Rabi model: lowest level of a sector

A doublet (σz = ±1, σ₊ = σ₋† = |↑⟩⟨↓|) couples to an untruncated oscillator a. In units of a's quantum,
H = a†a + 2.5σz + 0.2(a + a†)(σ₊ + σ₋).
Enclose the lowest energy E among the states that H connects to |0,↑⟩ (no quanta).

Bounds are rounded outwards (lower ones down, upper ones up). Gaps, misses and percentage errors come from the printed numbers.

aσ₋ annihilates |0,↑⟩, and a†σ₋ and a†σ₊ alternately generate |0,↑⟩, |1,↓⟩, |2,↑⟩, |3,↓⟩, |4,↑⟩, …. In this chain d(n) = ⟨n|H|n⟩ and β(n) = ⟨n−1|H|n⟩², counting sites from 0.
|2j,↑⟩: d(2j) = 2j + 2.5, β(2j) = 0.04(2j).
|2j+1,↓⟩: d(2j+1) = (2j+1) − 2.5 = 2j − 1.5, β(2j+1) = 0.04(2j+1).
Thus d = 2.5, −1.5, 4.5, 0.5, 6.5, 2.5, 8.5, 4.5, … and β = 0, 0.04, 0.08, 0.12, 0.16, 0.2, 0.24, 0.28, ….

For any weight q > 0, a link can lower the energy by at most qψ(n)² + (β/q)ψ(n−1)², by a completed square. So H ≥ diag R, with R(n) = d(n) − q(n) − β(n+1)/q(n+1) and q(0) = 0. The weights q(2j) = 2j and q(2j+1) = 0.01(2j+1) give
R(2j) = 2j + 2.5 − 2j − 4 = −1.5,
R(2j+1) = 2j − 1.5 − 0.01(2j+1) − 0.04 = 1.98j − 1.55.
So R = −1.5, −1.55, −1.5, 0.43, −1.5, … and E ≥ R(1) = −1.55.

Now keep sites 0 to 3 exact. For the tail, q(2j) = 0.64(2j) and q(2j+1) = 0.64(2j+1) give
R(2j) = 2j + 2.5 − 0.64(2j) − 0.0625 = 0.72j + 2.4375,
R(2j+1) = 2j − 1.5 − 0.64(2j+1) − 0.0625 = 0.72j − 2.2025.
Beyond site 3, R(n) ≥ R(5) = −0.7625 ≥ x = −1.5235, so there the pivots of H − x, eliminated inwards by p(n) = d(n) − x − β(n+1)/p(n+1), are at least q(n). From q(4) = 2.56, rounding down:
p(3): 2.0235 − 0.16/2.56 → 1.961
p(2): 6.0235 − 0.12/1.961 → 5.9623
p(1): 0.0235 − 0.08/5.9623 → 0.01
p(0): 4.0235 − 0.04/0.01 → 0.0235
All are positive, so E ≥ −1.5235. The state ψ = (5, −100, 5, −1) has Σψ² = 10051 and Σdψ² = 62.5 − 15000 + 112.5 + 0.5 = −14824.5, and the links subtract 2(500√0.04 + 500√0.08 + 5√0.12) ≥ 486.3, so ⟨H⟩ ≤ (−14824.5 − 486.3)/10051 ≤ −1.5233.

The coupling lowers the level by S = d(1) − E ≈ 0.0234. Each row is a separate certificate, whose pivots keep more digits than the worked ones.
last site kept | lower (pivots) | upper (chain cut there) | gap/S | time
1 | −1.573 | −1.509 | 2.7 | 3 ms
2 | −1.52337 | −1.52322 | 0.0064 | 3 ms
3 | −1.5233599 | −1.5233556 | 1.8e-4 | 3 ms
4 | −1.523356990 | −1.523356979 | 4.7e-7 | 3 ms

The bound −1.55 misses by 114% of S, of which 1.4% is ⟨R⟩ − R(1) and 98.6% the dropped squares. Uncertified, ⟨a†a⟩ ≈ 1.00 and ⟨σz⟩ ≈ −0.991.

Second-order perturbation theory about site 1 gives −1.5 − 0.04/4 − 0.08/6 ≈ −1.523333, which is too high by 0.10% of S. Without the even links (rotating-wave approximation) the lowest level is in the pair |0,↑⟩, |1,↓⟩, at 0.5 − √(2² + 0.04) ≈ −1.5100, which is too high by 57% of S.

With the couplings scaled by λ, new round weights, and the miss and S taken from each row's upper bound:
λ | bound from the least R | E | its miss/S
0.25 | −1.50313 | [−1.50146, −1.50145] | 116%
0.5 | −1.51250 | [−1.50584, −1.50583] | 114%
1.5 | −1.6150 | [−1.5527, −1.5526] | 119%
2 | −1.7000 | [−1.5938, −1.5937] | 113%
3 | −1.950 | [−1.713, −1.712] | 112%